Is the CCSD density matrix that of any state? MgCl⁺ at 4.3 Å, (6e, 7o)

The bond is stretched from 2.15 to 4.3 Å. H is the Coulomb Hamiltonian of 6 electrons in the 7 natural orbitals of a ¹A₁ CASSCF/cc-pVDZ solution, with 11 inner orbitals (7 a₁, 2 b₁, 2 b₂) kept full. This finite model is defined by its integrals in double precision, and its lower bounds say nothing about the continuum.

Orbitals (C2v labels; main atomic weights; outer means beyond the valence shells):
1 (b₂), 2 (b₁): Cl 3pπ
3 (a₁): σ; Cl 3p 50%, Mg 3s 49%
4 (a₁): σ*; Cl 3p 50%, Mg 3s 49%
5 (a₁): outer Cl d
6 (b₁), 7 (b₂): outer Cl dπ

The determinant Φ with occupations |2220000⟩ lies at −658.6996 hartree. E is H's lowest singlet eigenvalue, in millihartree (mEh) from there, and −E will be called the correlation energy. Which positivity conditions do the CCSD moments break, and does that take the CCSD energy below E?

Energy bounds are rounded outwards (lower ones down, upper ones up), and the Hartree–Fock, MP2, CCSD and CCSD(T) energies towards E. The bounds' gaps, and the percentages that follow, come from the printed numbers.

⟨H⟩ is linear in the one- and two-electron density matrices (the moments), so its minimum under conditions that every state obeys is a lower bound, here certified in interval arithmetic. The minimizing moments are called the optimum. With annihilators a, occupations n = a†a and their total N, ⟨B†B⟩ ≥ 0 for any linear combination B of monomials aa (D), a†a† (Q) or a†a (G). For aaa (T1) or a†aa (T2), the three-electron terms cancel in ⟨B†B + BB†⟩ ≥ 0. The moments are spin-invariant, and obey the sum rules ⟨X(N − 6)⟩ = ⟨XS_z⟩ = 0 for X = 1 or a†a.

Full CI (142 ¹A₁ functions) gives a state Ψ with the leading weights |2220000⟩ 0.564, |2202000⟩ 0.424, |2020200⟩ 0.0016, |1120011⟩ 0.0014, |2002200⟩ 0.0012, |2110110⟩ 0.0012. Another singlet lies only about 3.1 mEh higher, so an optimum may resemble a mixture of states more than Ψ. Ψ proves E ≤ −158.708 and is numerically exact, so a lower bound's gap to that is its own slack. MP2, CCSD (iterated from the CISD amplitudes) and CCSD(T) are floating-point values for the same H, on the restricted Hartree–Fock solution that Φ relaxes to. Its HOMO–LUMO gap is 0.15 hartree. In mEh from Φ, it lies at −1.874, MP2 at −102.584, CCSD at −155.384 and CCSD(T) at −160.187.

The CCSD moments are symmetrized matrix elements between its left (Λ) and right states. They obey the sum rules and give its energy, but since the two states differ, squares need not be positive. Like the optima, they are uncertified. In this selection, n with no arrow counts both spins.
rounded mean of | Ψ | CCSD | DQG+T1+T2 | DQG
n₁ | 1.992 | 1.993 | 1.978 | 1.698
n₂ | 1.986 | 1.987 | 1.983 | 1.885
n₃ | 1.140 | 1.162 | 1.146 | 1.291
n₄ | 0.857 | 0.836 | 0.868 | 1.090
n₅ | 0.009 | 0.008 | 0.010 | 0.013
n₆ | 0.008 | 0.007 | 0.008 | 0.013
n₇ | 0.007 | 0.006 | 0.007 | 0.011
a†₄↑a†₄↓a₃↓a₃↑ | −0.493 | −0.493 | −0.485 | −0.303
a†₅↑a†₅↓a₂↓a₂↑ | −0.053 | −0.054 | −0.053 | −0.061
a†₇↑a†₇↓a₁↓a₁↑ | −0.042 | −0.041 | −0.041 | −0.041

An eigenvalue is the least value of a condition's mean square over B with coefficients of norm 1. For the CCSD moments:
condition | eigenvalue | its operator B
D | −0.00013 | 0.57 a₄↓a₄↑ + 0.48 a₃↓a₃↑ − 0.44 a₅↓a₅↑ − 0.40 a₇↓a₇↑ − 0.29 a₆↓a₆↑ + …
Q | −0.00002 | 0.90 a†₁↑a†₁↓ + 0.41 a†₂↑a†₂↓ + …
G | −0.00037 | 0.46 a†₃↑a₅↑ + 0.46 a†₃↓a₅↓ − 0.39 a†₁↑a₇↑ − 0.39 a†₁↓a₇↓ + 0.36 a†₂↑a₆↑ + …
T1 | −0.00019 | 0.79 a₆↑a₂↓a₂↑ + 0.38 a₅↓a₃↑a₂↑ + 0.24 a₆↑a₃↓a₃↑ − 0.23 a₅↑a₃↑a₂↓ + 0.21 a₆↑a₄↓a₄↑ + …
T2 | −0.0022 | 0.57 a†₃↓a₄↓a₄↑ − 0.45 n₄↓a₃↑ − 0.45 n₄↑a₃↑ + 0.26 n₃↓a₃↑ − 0.17 n₇↑a₃↑ + …

CCSD violates D, for example on orbitals 3 [σ] and 4 [σ*]. Take B₁ = a₄↓a₄↑ and B₂ = a₄↓a₃↑.
rounded mean of | Ψ | CCSD
B₁†B₁ = n₄↑n₄↓ | 0.42783 | 0.41804
B₂†B₂ = n₃↑n₄↓ | 0.00009 | 0.00009
B₁†B₂ = n₄↓a†₄↑a₃↑ | −0.00484 | −0.00713
In the last column the cross term's size exceeds the Cauchy–Schwarz limit √(0.41804×0.00009) = 0.00613. For B = B₁ + 45B₂, ⟨B†B⟩ = 0.41804 + 2025×0.00009 − 90×0.00713 = −0.04141, against 0.17448 in Ψ.

CCSD violates G, for example on orbitals 2 [Cl 3pπ] and 4 [σ*]. For B = a†₂↑a₄↓, B†B = (1−n₂↑)n₄↓ = n₄↓ − n₂↑n₄↓ has the mean 0.00275 in Ψ, but −0.00002 in CCSD.

CCSD violates T1, for example on orbitals 1, 2 [Cl 3pπ], 3 [σ], 5 [outer Cl d] and 6, 7 [outer Cl dπ]. Take B₁ = a₆↑a₅↓a₅↑, B₂ = a₆↑a₂↓a₂↑, B₃ = a₅↓a₃↑a₂↑ and B₄ = a₇↓a₂↑a₁↑, with {B₁†, B₄} = 0 (braces are anticommutators).
rounded mean of | Ψ | CCSD
{B₁†, B₁} = n₅↑n₅↓n₆↑ + (1−n₅↑)(1−n₅↓)(1−n₆↑) = 1 − n₅↑ − n₅↓ − n₆↑ + n₅↑n₅↓ + n₅↑n₆↑ + n₅↓n₆↑ | 0.99090 | 0.99240
{B₂†, B₂} = n₂↑n₂↓n₆↑ + (1−n₂↑)(1−n₂↓)(1−n₆↑) | 0.00293 | 0.00296
{B₃†, B₃} = n₂↑n₃↑n₅↓ + (1−n₂↑)(1−n₃↑)(1−n₅↓) | 0.00270 | 0.00101
{B₄†, B₄} = n₁↑n₂↑n₇↓ + (1−n₁↑)(1−n₂↑)(1−n₇↓) | 0.00099 | 0.00090
{B₁†, B₂} = [n₆↑ + (1−n₆↑)]a†₅↑a†₅↓a₂↓a₂↑ = a†₅↑a†₅↓a₂↓a₂↑ | −0.05311 | −0.05370
{B₁†, B₃} = −[n₅↓ + (1−n₅↓)]a†₅↑a†₆↑a₃↑a₂↑ = −a†₅↑a†₆↑a₃↑a₂↑ | 0.01392 | 0.01287
{B₂†, B₃} = [n₂↑ + (1−n₂↑)]a†₂↓a†₆↑a₅↓a₃↑ = a†₂↓a†₆↑a₅↓a₃↑ | −0.00077 | −0.00096
{B₂†, B₄} = −[n₂↑ + (1−n₂↑)]a†₂↓a†₆↑a₇↓a₁↑ = −a†₂↓a†₆↑a₇↓a₁↑ | 0.00023 | 0.00022
{B₃†, B₄} = −[n₂↑ + (1−n₂↑)]a†₃↑a†₅↓a₇↓a₁↑ = −a†₃↑a†₅↓a₇↓a₁↑ | 0.00017 | 0.00020
For B = B₁ + 18B₂ + 6B₃ − 5B₄, the last column gives ⟨B†B + BB†⟩ = 0.99240 + 324×0.00296 + 36×0.00101 + 25×0.00090 − 36×0.05370 + 12×0.01287 − 216×0.00096 − 180×0.00022 − 60×0.00020 = −0.02742, against 0.09933 in Ψ.

CCSD violates T2, for example on orbitals 2 [Cl 3pπ], 3 [σ] and 4 [σ*]. Take B₁ = a†₄↓a₃↓a₃↑, B₂ = n₂↑a₄↑ and B₃ = n₄↓a₄↑, with {B₁†, B₂} = 0.
rounded mean of | Ψ | CCSD
{B₁†, B₁} = n₃↑n₃↓(1−n₄↓) + (1−n₃↑)(1−n₃↓)n₄↓ = n₄↓ + n₃↑n₃↓ − n₃↑n₄↓ − n₃↓n₄↓ | 0.9975 | 0.9983
{B₂†, B₂} = n₂↑n₄↑ + n₂↑(1−n₄↑) | 0.9932 | 0.9937
{B₃†, B₃} = n₄↑n₄↓ + (1−n₄↑)n₄↓ | 0.4286 | 0.4182
{B₁†, B₃} = a†₃↑a†₃↓a₄↓a†₄↓a₄↓a₄↑ = a†₃↑a†₃↓a₄↓a₄↑ | −0.4934 | −0.4925
{B₂†, B₃} = n₂↑n₄↑n₄↓ + n₂↑(1−n₄↑)n₄↓ = n₂↑n₄↓ | 0.4258 | 0.4182
For B = 6B₁ − 5B₂ + 12B₃, the last column gives ⟨B†B + BB†⟩ = 36×0.9983 + 25×0.9937 + 144×0.4182 − 144×0.4925 − 120×0.4182 = −0.1019, against 0.3128 in Ψ.

The lower bounds L are:
conditions | L | gap over −E | seconds
DQ | −271.984 | 71% | 0.03
DQG | −171.122 | 7.8% | 0.05
DQG+T1 | −166.822 | 5.1% | 0.1
DQG+T1+T2 | −158.907 | 0.13% | 0.6
Each comes with an identity ⟨H⟩ − L = a sum of squares, which holds for any moments that obey the sum rules. Split by condition, the certificates found give, in mEh:
certificate | moments | D | Q | G | T1 | T2 | rounding | ⟨H⟩ − L
DQ | Ψ | 93.286 | 19.989 | – | – | – | 0.001 | 113.276
DQ | CCSD | 96.497 | 20.104 | – | – | – | −0.001 | 116.600
DQG | Ψ | 5.289 | 0.221 | 6.902 | – | – | 0.002 | 12.414
DQG | CCSD | 5.594 | 0.188 | 9.956 | – | – | 0.000 | 15.738
DQG+T1 | Ψ | 1.725 | 0.002 | 3.194 | 3.191 | – | 0.002 | 8.114
DQG+T1 | CCSD | 2.389 | 0.199 | 6.000 | 2.849 | – | 0.001 | 11.438
DQG+T1+T2 | Ψ | 0.002 | 0.000 | 0.028 | 0.032 | 0.135 | 0.002 | 0.199
DQG+T1+T2 | CCSD | 0.015 | 0.000 | 0.302 | 0.011 | 3.195 | 0.000 | 3.523

CCSD is at least 3.324 mEh above E (about 2.1% of −E), although no state has its moments. Only DQG+T1+T2 shows that CCSD(T) is below E, and puts it at least 1.280 mEh below (about 0.81% of −E). MP2 is at least 56.124 mEh above E (about 35% of −E).